Magnetization steps of spins 5/2 on a fan of 6 triangles

All 8 sites have spin s = 5/2. H = Σ J Sᵢ·Sⱼ over 13 bonds:
J = 1 on 1–2, 1–8, 2–3, 2–8, 3–4, 3–8, 4–5, 4–8, 5–6, 5–8, 6–7, 6–8, 7–8
Bound the lowest energy E(S) of each total spin. With M the total Sᶻ, which M are provably the ground state's in H − hM?

Bounds on E(S) are rounded outwards (lower ones down, upper ones up). Gaps, steps and percentages come from the printed numbers.

The polarized state has E(20) = 13×6.25 = 81.25. A magnon Σ uᵢS⁻ᵢ lowers this by ε if εuᵢ = Σⱼ J sⱼ(uᵢ − uⱼ). Here Σⱼ J sⱼ is 5 on {1,7}, 7.5 on {2…6} and 17.5 on {8}, which leads to ε(ε − 20)(ε³ − 20ε² + (475/4)ε − 1625/8)(ε³ − 25ε² + (775/4)ε − 3625/8) = 0. The largest ε is 20. With each spin split into 2s spins 1/2, magnons are bosons whose hard cores and SᶻSᶻ repulsion (J > 0) only raise the energy, so E(20 − k) ≥ 81.25 − 20k, and ε is the saturation field. A mode with this ε has u = 1 on {1…7} and −7 on {8}.

For S = 15, split H − 14.7M into solvable pieces, whose minima add up to a lower bound. S(A) sums the spins on the sites A, and a ⊗ b → c gives the sizes of two spins and of their sum. M′ is a piece's own M:
  0.6 S₁·S₂ − 3M′ is least at 5/2 ⊗ 5/2 → 4: 0.6×1.25 − 3×4 = −11.25; likewise S₆·S₇
  0.3 S₂·S₃ − 1.5M′ is least at 5/2 ⊗ 5/2 → 4: 0.3×1.25 − 1.5×4 = −5.625; likewise S₅·S₆
  0.8 S₃·S₄ − 4M′ is least at 5/2 ⊗ 5/2 → 4: 0.8×1.25 − 4×4 = −15; likewise S₄·S₅
  0.4 S₂·S(1,3) − 2.95M′ is least at 5/2 ⊗ 5 → 13/2: 0.4×5 − 2.95×(13/2) = −17.175; likewise S₆·S(5,7)
  0.1 S₈·S(1,2,4,6) − 0.85M′ is least at 5/2 ⊗ 10 → 15/2: 0.1×(−27.5) − 0.85×(15/2) = −9.125; likewise S₈·S(2,4,6,7)
  0.35 S₈·S(1,2,6,7) − 3.1M′ is least at 5/2 ⊗ 10 → 17/2: 0.35×(−19) − 3.1×(17/2) = −33
  0.2 S₈·S(1,3,4,7) − 1.75M′ is least at 5/2 ⊗ 10 → 17/2: 0.2×(−19) − 1.75×(17/2) = −18.675; likewise S₈·S(1,4,5,7)
  0.15 S₈·S(1,3,5,6) − 1.3M′ is least at 5/2 ⊗ 10 → 17/2: 0.15×(−19) − 1.3×(17/2) = −13.9; likewise S₈·S(2,3,5,7)
  0.15 S(2,3,8)² − 1.15M′ is least at spin 7/2: 0.15×15.75 − 1.15×(7/2) = −1.6625; likewise S(5,6,8)²
  0.1 S(3,4,8)² − 0.75M′ is least at spin 7/2: 0.1×15.75 − 0.75×(7/2) = −1.05; likewise S(4,5,8)²
Bonds in several pieces get their full J: 0.6 + 0.4 = 1 on 1–2; 0.35 + 2×0.2 + 0.15 + 0.1 = 1 on 1–8; 0.4 + 2×0.3 = 1 on 2–3; 0.35 + 0.3 + 0.15 + 2×0.1 = 1 on 2–8; 0.8 + 0.2 = 1 on 3–4; 0.3 + 2×0.2 + 2×0.15 = 1 on 3–8; 4×0.2 + 2×0.1 = 1 on 4–8 (and bonds equivalent by symmetry). The pieces' fields total 3.1 + 3 + 2.95 + 2×1.75 + 1.3 + 0.85 = 14.7 on 1, 7; 3.1 + 3 + 2.95 + 1.5 + 1.3 + 1.15 + 2×0.85 = 14.7 on 2, 6; 4 + 2.95 + 1.75 + 1.5 + 2×1.3 + 1.15 + 0.75 = 14.7 on 3, 5; 2×4 + 2×1.75 + 2×0.85 + 2×0.75 = 14.7 on 4; 3.1 + 2×1.75 + 2×1.3 + 2×1.15 + 2×0.85 + 2×0.75 = 14.7 on 8. Subtract the squares' s(s+1) terms, 13.125. The sum is −2×11.25 − 2×5.625 − 2×15 − 2×17.175 − 2×9.125 − 33 − 2×18.675 − 2×13.9 − 2×1.6625 − 2×1.05 − 13.125 = −233.05, so at M = S, E(S) ≥ −233.05 + 14.7S.

A moment bound minimizes ⟨H⟩ requiring only ⟨O†O⟩ ≥ 0 for spin polynomials O of a given degree (at degree 3, scalars and vectors on connected sites), and that S² acts as S(S+1) in the moments used. From degree 2 it also uses two facts about a sector's lowest state: ⟨[H, Sᵢ·Sⱼ×Sₖ]⟩ = 0, and ⟨[O, [H, O]]⟩ ≥ 0 for O = Σ c Sᵢ·Sⱼ. At S = 15 the sizes are 16 (<0.1 s), 230 (0.2 s) and 1195 (2 s) moments. Certified bounds on E(S), with the pieces retuned for each S:
S | multiplets | magnons ≥ | pieces ≥ | degree 1 ≥ | degree 2 ≥ | degree 3 ≥ | trial ≤
19 | 7 | 61.25 | 59.34 | 23.74 | 61.24 | 61.24 | 61.25
18 | 28 | 41.25 | 38.88 | 4.74 | 42.24 | 42.24 | 42.26
17 | 84 | 21.25 | 19.98 | −10.85 | 24.24 | 24.24 | 24.26
16 | 210 | 1.25 | 2.86 | −18.58 | 7.24 | 7.24 | 7.26
15 | 462 | −18.75 | −12.09 | −25.62 | −8.76 | −8.76 | −8.74
14 | 916 | −38.75 | −21.91 | −31.99 | −15.89 | −15.76 | −15.75
13 | 1660 | −58.75 | −29.82 | −37.74 | −22.31 | −22.10 | −22.08
12 | 2779 | −78.75 | −36.75 | −42.88 | −28.07 | −27.81 | −27.77
11 | 4333 | −98.75 | −42.75 | −47.44 | −33.21 | −32.90 | −32.86
10 | 6328 | −118.75 | −48.50 | −51.42 | −37.75 | −37.41 | −37.37
9 | 8680 | −138.75 | −52.67 | −54.84 | −41.71 | −41.35 | −41.30
8 | 11,200 | −158.75 | −56.81 | −57.71 | −45.09 | −44.73 | −44.68
7 | 13,600 | −178.75 | −60.41 | −60.04 | −47.92 | −47.57 | −47.51
6 | 15,520 | −198.75 | −63.46 | −61.84 | −50.21 | −49.86 | −49.80
5 | 16,576 | −218.75 | −66.16 | −63.12 | −51.95 | −51.61 | −51.56
4 | 16,429 | −238.75 | −67.63 | −63.88 | −53.15 | −52.84 | −52.79
3 | 14,875 | −258.75 | −67.63 | −64.14 | −53.83 | −53.56 | −53.51
2 | 11,900 | −278.75 | −67.63 | −63.88 | −53.98 | −53.76 | −53.73
1 | 7700 | −298.75 | −67.63 | −63.12 | −53.63 | −53.46 | −53.44
0 | 2666 | −318.75 | −67.63 | −61.26 | −52.73 | −52.67 | −52.66

Relative to the spectrum's width, about 81.25 + 53.73 = 134.98, the worst gaps to the trial energies are 197% for magnons (at S = 0), 11% for pieces (at S = 0), 28% for degree 1 (at S = 18), 0.30% for degree 2 (at S = 6) and 0.044% for degree 3 (at S = 6).

M = S is lowest wherever its trial energy − hS is below the lower bound − hS′ of every other spin S′. That proves these steps below saturation:
  M = 2 between h = 0 and −53.56 + 53.73 = 0.17
  M = 3 between h = −53.51 + 53.76 = 0.25 and −52.84 + 53.51 = 0.67
  M = 4 between h = −52.79 + 53.56 = 0.77 and −51.61 + 52.79 = 1.18
  M = 5 between h = −51.56 + 52.84 = 1.28 and −49.86 + 51.56 = 1.7
  M = 6 between h = −49.8 + 51.61 = 1.81 and −47.57 + 49.8 = 2.23
  M = 7 between h = −47.51 + 49.86 = 2.35 and −44.73 + 47.51 = 2.78
  M = 8 between h = −44.68 + 47.57 = 2.89 and −41.35 + 44.68 = 3.33
  M = 9 between h = −41.3 + 44.73 = 3.43 and −37.41 + 41.3 = 3.89
  M = 10 between h = −37.37 + 41.35 = 3.98 and −32.9 + 37.37 = 4.47
  M = 11 between h = −32.86 + 37.41 = 4.55 and −27.81 + 32.86 = 5.05
  M = 12 between h = −27.77 + 32.9 = 5.13 and −22.1 + 27.77 = 5.67
  M = 13 between h = −22.08 + 27.81 = 5.73 and −15.76 + 22.08 = 6.32
  M = 14 between h = −15.75 + 22.1 = 6.35 and −8.76 + 15.75 = 6.99
  M = 15 between h = −8.74 + 15.76 = 7.02 and 7.24 + 8.74 = 15.98
  M = 16 between h = 7.26 + 8.76 = 16.02 and 24.24 − 7.26 = 16.98
  M = 17 between h = 24.26 − 7.24 = 17.02 and 42.24 − 24.26 = 17.98
  M = 18 between h = 42.26 − 24.24 = 18.02 and 61.25 − 42.26 = 18.99
  M = 19 between h = 61.25 − 42.24 = 19.01 and 81.25 − 61.25 = 20
The widest of these, at 3/4 of the full M, spans 45% of the saturation field. With the upper and lower bounds swapped, the same test shows that S = 0 and 1 are never lowest at any h ≥ 0.